Partition function of an Ising ferromagnet on a Möbius ladder of 6 rungs

Spins σ = ±1 on sites a to l have H = −ΣJσσ′ over 18 bonds.
J = 1: ab, ag, al, bc, bh, cd, ci, de, dj, ef, ek, fg, fl, gh, hi, ij, jk, kl
Bound ln Z at kT = 2.

Bounds are rounded outwards (lower ones down, upper ones up), and the gaps between them come from the printed numbers.

As a trial state, keep only the tree al, bh, ci, dj, ek, fg, fl, hi, ij, jk, kl. Correlations multiply along it, with t = tanh(1/2) = 0.4621, so the other bonds' J⟨σσ⟩ are: ab via lkjih, t⁶; ag via lf, t³; bc via hi, t³; cd via ij, t³; de via jk, t³; ef via kl, t³; gh via flkji, t⁶. Gibbs–Bogoliubov adds (5t³ + 2t⁶)/T to 12 ln 2 + 11 ln cosh(1/2), so ln Z ≥ 9.895. Retuning the tree's correlations gives 10.230, with fl moving most, to 0.88.

If a random tree contains each bond with probability ρ, then H is the mean of tree models with couplings J/ρ, and convexity bounds ln Z from above. With the two trees
ab, ag, bh, cd, dj, ef, fg, fl, hi, ij, jk
al, bc, bh, ci, de, dj, ek, fl, gh, ij, kl
equally likely, ln Z ≤ 12 ln 2 + 7 ln cosh(1) + 4 ln cosh(1/2) ≤ 11.835. Over all 8,112 spanning trees, ρ is the effective resistance: 15/26 on ag, bh, ci, dj, ek, fl; 49/78 on ab, al, bc, cd, de, ef, fg, gh, hi, ij, jk, kl. That gives 11.654.

Any n sites can hold Σρ ≤ n − 1, and within that limit the best ρ evens out |J|/ρ. The densest part is the whole graph, with Σ|J| = 18 for eleven tree bonds. So ln Z ≤ 12 ln 2 + 11 ln cosh(9/11) ≤ 11.650, whatever the signs.

Splitting Z by the relative signs of some spins merges them into one, which feels the sum of their fields. Each line bounds one branch's ln Z with its own best ρ, after any constant ΣJσσ′/T among the merged spins.
a = f: field b + e + 2g + 2l; 11 ln 2 + 2 ln cosh(1) + 8 ln cosh(7/8) ≤ 11.229
a = −f: field b − e; 11 ln 2 + 8 ln cosh(3/4) + 2 ln cosh(1/2) ≤ 9.931
a = f = h: field 2b + e + 3g + i + 2l; 10 ln 2 + ln cosh(3/2) + 2 ln cosh(1) + 6 ln cosh(11/12) ≤ 10.886
a = f = −h: field e + g − i + 2l; 10 ln 2 + ln cosh(1) + 6 ln cosh(5/6) + 2 ln cosh(1/2) ≤ 9.485
a = −f = h: field 2b − e + g + i; 10 ln 2 + ln cosh(1) + 6 ln cosh(5/6) + 2 ln cosh(1/2) ≤ 9.485
a = −f = −h: field −e − g − i; 10 ln 2 + 6 ln cosh(3/4) + 3 ln cosh(1/2) ≤ 8.842
a = f = h = c: field 3b + d + e + 3g + 2i + 2l; 9 ln 2 + 2 ln cosh(3/2) + 6 ln cosh(1) ≤ 10.552
a = f = h = −c: field b − d + e + 3g + 2l; 9 ln 2 + ln cosh(3/2) + ln cosh(1) + 4 ln cosh(7/8) + 2 ln cosh(1/2) ≤ 9.137
a = f = −h = c: field b + d + e + g + 2l; 9 ln 2 + ln cosh(1) + 4 ln cosh(7/8) + 3 ln cosh(1/2) ≤ 8.401
a = f = −h = −c: field −b − d + e + g − 2i + 2l; 9 ln 2 + 6 ln cosh(1) + 2 ln cosh(1/2) ≤ 9.082
a = −f = h = c: field 3b + d − e + g + 2i; 9 ln 2 + ln cosh(3/2) + ln cosh(1) + 4 ln cosh(7/8) + 2 ln cosh(1/2) ≤ 9.137
a = −f = h = −c: field b − d − e + g; 9 ln 2 + 4 ln cosh(3/4) + 4 ln cosh(1/2) ≤ 7.752
a = −f = −h = c: field b + d − e − g; 9 ln 2 + 4 ln cosh(3/4) + 4 ln cosh(1/2) ≤ 7.752
a = −f = −h = −c: field −b − d − e − g − 2i; 9 ln 2 + ln cosh(1) + 4 ln cosh(7/8) + 3 ln cosh(1/2) ≤ 8.401
The table sums Z over these branches and those of further splits, giving each its own retuned tree for the lower bound. The spins are picked greedily for the upper bound, in an untimed search. Gaps are relative to ln Z − 12 ln 2, which by enumeration is 2.546.
spins merged | ln Z ≥ | ln Z ≤ | gap | time
af | 10.520 | 11.471 | 37% | 0.1 s
afh | 10.627 | 11.370 | 29% | 0.2 s
afhc | 10.726 | 11.280 | 22% | 0.3 s
afhcd | 10.801 | 11.104 | 12% | 0.4 s
afhcdk | 10.855 | 10.941 | 3.4% | 0.3 s
afhcdki | 10.863 | 10.864 | 0.039% | 0.1 s

Of six rings of 4 bonds, none is frustrated. Enumeration gives the levels −18 (×2), −12 (×24), −10 (×54), −8 (×120), … and ln Z = 10.864. Bethe's choice ρ = 1 gives 10.480, which the bounds already show to be too low. At other temperatures, without branching, ln Z is bounded as follows.
T | tree ≥ | exact | reweighted ≤
8 | 8.40 | 8.46 | 8.55
4 | 8.67 | 8.90 | 9.22
1 | 18.71 | 18.73 | 19.11
1/2 | 36.69 | 36.69 | 36.71